The spin of four strongly repelling electrons on a Möbius ladder with 3 rungs

The six sites have one orbital each, and the nine bonds are 1–2–3–4–5–6, 1–4, 1–6, 2–5 and 3–6. The Hamiltonian is H = −t Σ hᵢⱼ + U Σ nᵢ↑nᵢ↓, where hᵢⱼ = Σσ (c†ᵢσ cⱼσ + h.c.) hops along a bond. Here t = 1, so energies are in units of t.

This finite Hubbard model holds four electrons, and E(S) is its lowest energy with total spin S. Which spin does the ground state have at large U, and from which U on can that be proved?

Each U that suffices for the proof is rounded up, as are bounds marked ≤. Ratios come from the printed numbers.

The one-electron levels are ±3 and 0 (four times). The fully polarized state fills the lowest four, for an energy of −3.0000 at any U. Let T be the hopping, P project on states with no doubly occupied site, and Q = 1 − P. At U = ∞ only PTP is left.

S | multiplets in P | in Q | lowest of T | lowest of PTP
0 | 30 | 75 | −6.0000 | −3.46410
1 | 45 | 60 | −6.0000 | −3.74166
2 | 15 | 0 | −3.0000 | −3.00000

The triplet wins at U = ∞, and since that state feels no repulsion, its energy E* ≈ −3.74166 is an upper bound at every U. For another spin, let γ be the height of PTP above E*, and κ the depth of T below E*, so that Q(H − E*)Q ≥ U − κ. With B = QTP, the Schur complement shows that this spin lies above E* once U > κ + ‖B(PTP − E*)⁻¹B†‖, and more crudely once U > κ + ‖B‖²/γ. For S = 0 the crude value is about 2.2583 + 18.00/0.27756. Keeping all of QHQ gives the exact U at which the spin passes E*. Each value is rounded up and verified (0.01 s in all), and covers every larger U. S = 2 has no states in Q, and stays above E*.

S | κ | γ | ‖B‖² | U that suffices: crude | with the resolvent | with all of QHQ
0 | 2.2583 | 0.27756 | 18.00 | 67.2 | 34.2 | 29.3

So the ground state is a triplet for every U ≥ 29.3. The crude test asks for 2.3 times that, and the resolvent for 1.17 times. The triplet's own energy is lower at finite U, and an upper bound found at one U holds for all smaller U. Using it in place of E* extends the proof a step at a time.

from U | E(1) ≤ | first other spin to reach it | proved down to U
29.3 | −3.9355 | 0 | 16.5
16.5 | −4.0739 | 0 | 12.3
12.3 | −4.1749 | 0 | 10.2
10.2 | −4.2518 | 0 | 8.89
8.89 | −4.3149 | 0 | 8.03
8.03 | −4.3653 | 0 | 7.42
7.42 | −4.4065 | 0 | 6.97
6.97 | −4.4403 | 0 | 6.63

Together these prove S = 1 for all U ≥ 6.63, where we stop. Uncertified values of E(S) − E*, for the spins that depend on U, are:

U | S = 0 | S = 1
1 | −1.826 | −1.815
2 | −1.499 | −1.478
5 | −0.893 | −0.895
10 | −0.440 | −0.519
20 | −0.117 | −0.278
50 | 0.112 | −0.116
100 | 0.194 | −0.059

Other electron numbers N < 6 go the same way.

N | E* | other S | κ | γ | ‖B‖² | U with the resolvent | with all of QHQ
2 | −4.8990 (S = 0) | 1 | −1.8990 | 1.8990 | 0.00 | 0 | 0
3 | −4.2426 (S = 1/2) | 3/2 | −1.2426 | 1.2426 | 0.00 | 0 | 0
5 | −3.0000 (S = 5/2) | 1/2 | 3.0000 | 0.6972 | 20.00 | 16.6 | 11.9
5 | the same | 3/2 | 3.0000 | 0.3542 | 13.72 | 22 | 18.3